Four electrons on a sphere around a monopole

Four electrons move on a continuous sphere of radius R = 0.5 bohr, pierced evenly by four flux quanta (all Landau levels, no Zeeman term). In units of R and ħ²/mR², and with kinetic momenta π, H = Σ½πᵢ² + ΣV over six pairs, with V = 0.5/r along the chord r. E is the lowest level with S = 1, L = 2.

Bounds are rounded outwards (lower ones down, upper ones up). Gaps come from the printed numbers.

Shells l = 2, 3, 4, 5, … have energies 1, 4, 8, 13, … This symmetry first occurs in the configuration (2)⁴, and has 1, 8, 12, 6, 11, 26, 6, … multiplets at kinetic energies 4, 7, 10, 11, 13, 14, 16, … So r ≤ 2 gives E ≥ 4 + 6 × 0.25 = 5.5.

In Legendre polynomials 1/r = ΣPₖ and r = 4/3 − (4/5)P₁ − (4/21)P₂ − (4/45)P₃ − (4/77)P₄ − … By exchange symmetry and angular momentum J, that state and the first of some other symmetries have these numbers of pairs.
pair | J | ⟨1/r⟩ = ⟨P₀⟩ + ⟨P₁⟩ + … | ⟨r⟩ | S = 1, L = 2 | S = 2, L = 2 | S = 0, L = 3 | S = 1, L = 4
(2)², antisymmetric | 1 | 1 − 5/9 + 1/7 + 0 − 1/189 = 110/189 | 520/297 | 9/5 | 9/5 | 3/2 | 11/10
(2)², antisymmetric | 3 | 1 + 0 − 8/49 − 5/196 − 1/1764 = 715/882 | 2210/1617 | 11/5 | 21/5 | 3/2 | 29/10
(2)², symmetric | 2 | 1 − 1/3 − 3/49 + 2/49 + 1/441 = 286/441 | 2600/1617 | 8/7 | 0 | 3/2 | 9/14
(2)², symmetric | 4 | 1 + 4/9 + 4/49 + 1/196 + 1/15876 ≈ 1.5312 | 0.96177 | 6/7 | 0 | 3/2 | 19/14
For S = 1, L = 2, first order is 4 + 0.5 × (1.0476 + 1.7834 + 0.7412 + 1.3125), so E ≤ 6.443. Bazley's V ≥ Π(ΠV⁻¹Π)⁻¹Π, with Π projecting on this configuration, puts 1/⟨r⟩ for ⟨1/r⟩, giving 4 + 0.5 × (1.0281 + 1.6097 + 0.7108 + 0.8912) ≈ 6.120. The untouched levels start at 7, so E ≥ 6.119.

Projecting V + c on all products under a kinetic cut leaves the others above cut − 6c. For example 1/(V + 2.6) ≈ 0.328 − 0.0402P₁ − 0.0310P₂ − 0.0250P₃ − … Against Rayleigh–Ritz there, relative to the Coulomb shift 2.39:
cut | multiplets | c | lower | upper | gap | time
10 | 9 | 0.6 | 6.284 | 6.407 | 5.1% | 70 ms
13 | 27 | 1.1 | 6.323 | 6.395 | 3.0% | 0.22 s
17 | 70 | 1.7 | 6.340 | 6.390 | 2.1% | 0.51 s
22 | 183 | 2.6 | 6.350 | 6.388 | 1.6% | 2.2 s
At the last cut c = 0 would give 6.320. Altogether 6.350 ≤ E ≤ 6.388. In the trial state's main configurations, the projected (and trial) state has weight 0.991 (0.987) in (2)⁴, 0.007 (0.010) in (2)³(3) and 0.001 (0.002) in (2)²(3)², and its pairs average P₁ ≈ −0.179 (−0.180), P₂ ≈ −0.034 (−0.037) and P₃ ≈ −0.001 (−0.002).

The same method encloses those other symmetries' lowest levels.
symmetry | first in | first order | lowest level | against E
S = 2, L = 2 | (2)⁴ | 4 + 0.5 × (1.0476 + 3.4048) ≈ 6.226 | [6.2105, 6.2137] | 0.1363 to 0.1775 below
S = 0, L = 3 | (2)⁴ | 4 + 0.5 × (0.8730 + 1.2160 + 0.9728 + 2.2968) ≈ 6.679 | [6.527, 6.595] | 0.139 to 0.245 above
S = 1, L = 4 | (2)⁴ | 4 + 0.5 × (0.6402 + 2.3509 + 0.4169 + 2.0781) ≈ 6.743 | [6.595, 6.658] | 0.207 to 0.308 above